Density-matrix conditions for a seven-site cluster with 11 bonds in the attractive Hubbard model

The seven sites have one orbital each, and the 11 bonds are 1–2–3–4–5–6, 1–4, 2–4, 2–5, 3–6, 3–7 and 5–7. The Hamiltonian is H = −t Σ hᵢⱼ + Σ εᵢnᵢ + U Σ nᵢ↑nᵢ↓, where hᵢⱼ = Σσ (c†ᵢσ cⱼσ + h.c.) hops along a bond. Here t = 1 and U = −6, so energies are in units of t. The site energy εᵢ is −1 on site 1, and 0 elsewhere.

We bound E₀, the lowest energy of this finite lattice model with eight electrons and any spin, by minimizing ⟨H⟩ under conditions that every two-electron density matrix obeys. The dual solutions are verified in interval arithmetic.

Bounds are rounded outwards (lower ones down, upper ones up, after a tiny safety margin that can shift even round values). Gaps, gains and their percentages come from the printed numbers.

The one-electron levels are −3.499, −1.504, 0 (twice), 0.279, 1 and 2.724, so eight free electrons close a shell below a gap of 0.279. The best determinant found gives E₀ ≤ −28.679 and a Lanczos vector of spin 0 over 1225 determinants gives E₀ ≤ −29.398, a correlation energy of 0.719.

Averaged over spin rotations and the eight permutations of the sites that preserve H, the one- and two-electron density matrices have 191 distinct entries, which fix ⟨H⟩ and are tied by ⟨Σnᵢ⟩ = 8 and ⟨c†c(Σnᵢ − 8)⟩ = 0. Condition D asks for ⟨A†A⟩ ≥ 0 for every combination A of products cc, which gives blocks of 28 singlet and 21 triplet pairs. Alone, it lets all 28 electron pairs take the ground state of two electrons with the one-body terms divided by 7. That energy is at least −6.2998 for a singlet and −0.7147 for a triplet, so E₀ ≥ 28×(−6.2998) = −176.3944. This puts 7.99 electrons in one orbital.

Q does the same for c†c†, and G for c†c less a constant, with 49 charge and 49 spin operators. T1 and T2 ask for ⟨A†A + AA†⟩ ≥ 0 with A made of ccc or of c†cc, in which three-electron terms cancel; T2 has 343 spin-½ and 147 spin-3/2 operators. Symmetry splits the blocks further.

conditions | largest block | seconds | E₀ ≥ | gap/correlation energy
DQ | 13 | 0.08 | −98.455 | 9605%
DG | 19 | 0.1 | −29.687 | 40%
DQG | 19 | 0.2 | −29.608 | 29%
DQG + T1 | 32 | 0.3 | −29.553 | 22%
DQG + T2 terms within a bond | 25 | 0.2 | −29.600 | 28%
DQG + T2 terms on any two sites | 49 | 0.2 | −29.504 | 15%
DQG + T1 + T2 | 100 | 1.2 | −29.429 | 4.3%

The optima found violate the missing conditions by these lowest eigenvalues, for A with a unit vector of coefficients over distinct products of spin orbitals.

optimum | Q (singlet, triplet) | G (charge, spin) | T1 (spin ½, 3/2) | T2 (spin ½, 3/2)
D | −3.0, −3.0 | −0.15, −24 | −3.0, −3.0 | −24, −24
DQ | imposed | −2.0, −2.0 | −0.50, −0.50 | −2.0, −2.0
DG | −0.13, −0.044 | imposed | −0.14, −0.051 | −0.16, −0.088
DQG | imposed | imposed | −0.045, −0.018 | −0.071, −0.047
DQG + T1 | imposed | imposed | imposed | −0.035, −0.031

A most violated T2 operator at the DQG optimum has 3%, 45% and 52% of its weight on one, two and three sites. Of the 0.179 that T1 and T2 gain together, T1 alone brings 31% and T2 within bonds 4%. Taking one block out of DQG lowers its unrounded bound by 68.677 for G's spin block, 0.067 for G's charge block, 0.049 for D's singlets and 0.045 for Q's singlets, and by under 0.001 for D's triplets or Q's triplets. Some of the uncertified optimal moments compare with the symmetry-averaged trial state's as follows.

moment | DQ | DQG | all five | trial state
⟨n₁⟩ | 1.702 | 1.904 | 1.915 | 1.929
⟨n₂⟩ | 1.058 | 0.694 | 0.652 | 0.652
⟨n₃⟩ | 1.067 | 0.991 | 0.991 | 0.942
⟨n₆⟩ | 1.024 | 1.363 | 1.399 | 1.442
⟨n₁↑n₁↓⟩ | 1.437 | 0.931 | 0.935 | 0.943
⟨n₂↑n₂↓⟩ | 2.398 | 0.278 | 0.253 | 0.252
⟨n₃↑n₃↓⟩ | 2.390 | 0.432 | 0.425 | 0.401
⟨n₆↑n₆↓⟩ | 2.459 | 0.646 | 0.663 | 0.685
⟨h₁₂⟩ | 0.135 | 0.320 | 0.329 | 0.314
⟨h₂₃⟩ | 0.117 | 0.561 | 0.561 | 0.555
⟨h₂₄⟩ | 0.117 | 0.811 | 0.784 | 0.796
⟨h₃₆⟩ | 0.080 | 0.536 | 0.529 | 0.528
⟨S₁·S₂⟩ | −0.008 | −0.013 | −0.013 | −0.013
⟨S₂·S₃⟩ | −0.004 | −0.023 | −0.024 | −0.025
⟨S₂·S₄⟩ | −0.004 | −0.036 | −0.039 | −0.042
⟨S₃·S₆⟩ | −0.002 | −0.020 | −0.022 | −0.023
natural occupation 3 | 1.000 | 1.434 | 1.483 | 1.534
natural occupation 4 | 1.000 | 1.263 | 1.230 | 1.250
natural occupation 5 | 1.000 | 1.021 | 1.016 | 0.946
natural occupation 6 | 1.000 | 0.289 | 0.260 | 0.254

As the electron number N varies, the first three rungs give these lower bounds.

N | best determinant | trial spin | E₀ ≤ | DQ | DG | DQG | last gap/correlation energy
4 | −16.196 | 0 | −17.035 | −38.505 | −17.112 | −17.112 | 9.2%
5 | −18.110 | 1/2 | −18.617 | −62.241 | −20.449 | −20.418 | 355%
6 | −23.088 | 0 | −23.455 | −91.916 | −23.669 | −23.617 | 44%
7 | −24.317 | 1/2 | −24.776 | −127.001 | −26.711 | −26.649 | 408%
8 | −28.679 | 0 | −29.398 | −98.455 | −29.687 | −29.608 | 29%
9 | −29.983 | 1/2 | −30.648 | −75.105 | −32.586 | −32.456 | 272%
10 | −34.236 | 0 | −35.028 | −57.351 | −35.360 | −35.173 | 18%